Is there a gap in a four-state chain with the moves 03 ↔ 21, 22 ↔ 31 and 23 ↔ 32?

Each site of an infinite chain has the states |0⟩, |1⟩, |2⟩, |3⟩, and H = Σhᵢ, where hᵢ acts on 2 consecutive sites as P₁ + P₂ + P₃ + 2P₄, with orthogonal projectors on
P₁: 3|03⟩ − 2|21⟩
P₂: 3|22⟩ − |31⟩
P₃: |23⟩ − |32⟩
P₄: the span of |01⟩, |12⟩
Bound Δ, the infimum of the positive spectrum over all finite defects and domain walls between zero-energy states.

Lower bounds on the levels εₘ are rounded down.

The moves conserve the count N(1) + 2N(2) + 3N(3). Up to period 3, the repeating patterns on which no term acts are 0, 1, 3, 02 and 002.

On 3 sites, h₁+h₂ splits the strings on which it acts into connected classes. Those with the lowest nonzero levels are:
023 032 212: [[13,−13,0], [−13,31,−12], [0,−12,60]]/26, characteristic polynomial 26x³ − 104x² + 105x − 18, eigenvalues 0.215, 1.30, 2.49
122 131: [[29,−3], [−3,1]]/10, characteristic polynomial 5x² − 15x + 1, eigenvalues (15 − √205)/10, (15 + √205)/10
123 132: [[5,−1], [−1,1]]/2, characteristic polynomial x² − 3x + 1, eigenvalues (3 − √5)/2, (3 + √5)/2
203 221 311: [[90,−60,0], [−60,157,−39], [0,−39,13]]/130, characteristic polynomial x(65x² − 130x + 47), eigenvalues 0, (65 − 3√130)/65, (65 + 3√130)/65
222 231 303 312 321: [[234,−39,0,−39,0], [−39,78,0,0,−65], [0,0,90,0,−60], [−39,0,0,273,0], [0,−65,−60,0,105]]/130, characteristic polynomial 1300x⁵ − 7800x⁴ + 16622x³ − 14748x² + 4545x − 81, eigenvalues 0.0190, 0.616, 1.36, 1.70, …
223 232 313 322 331: [[14,−5,−3,0,0], [−5,10,0,−5,0], [−3,0,1,0,0], [0,−5,0,14,−3], [0,0,0,−3,1]]/10, characteristic polynomial x(20x² − 30x + 1)(20x² − 50x + 21), eigenvalues 0, (15 − √205)/20, (25 − √205)/20, (15 + √205)/20, (25 + √205)/20
233 323 332: [[1,−1,0], [−1,2,−1], [0,−1,1]]/2, eigenvalues 0, 1/2, 3/2

Lower bounds. Let εₘ be the least nonzero level of m consecutive terms with open ends. Terms more than 1 apart commute, so their products are ≥ 0, and ‖h‖ ≤ 2. Squaring the block and adding its translates, as Knabe did, then gives Δ ≥ (mεₘ − 2)/(m − 1), which no length below makes positive. A semidefinite program also looks for a γ for which H² − γH splits into positive m-term pieces and positive distant products, so Δ ≥ γ.
m | largest matrix | εₘ ≥ | in the class of | unknowns in the program | γ | seconds
2 | 5 | 0.0189 | 222 | 5 | fails (≈ −1.0) | 0.03
3 | 14 | 0.00530 | 0223 | 64 | fails (≈ −0.16) | 0.08
4 | 43 | 0.000778 | 20223 | – | not run | 0.09
5 | 135 | 0.000265 | 020223 | – | not run | 0.3

Upper bounds. H maps a finite defect in such patterns only to other shapes and positions of it, and any positive level among these is at least Δ (z is the Bloch phase per step, tried at ±1). A search of hundreds of defects for low levels gave these examples:
- …000 111… cannot move. On it H = 2.
- …000 333… and …000 21 333… form a closed class, which stays in place. On it 13H = [[9,−6], [−6,4]]. Here there is 1 zero mode, and the next level is 1.
- …333 2 333… only hops, in steps of 1. On it 2H = 2 − z − z⁻¹. Its rank is 0 at z = 1 but 1 at z = −1. So a band rises continuously from zero, as about 0.50 times the squared change in wave number.

Hence Δ = 0, and no block of any length could give a positive bound.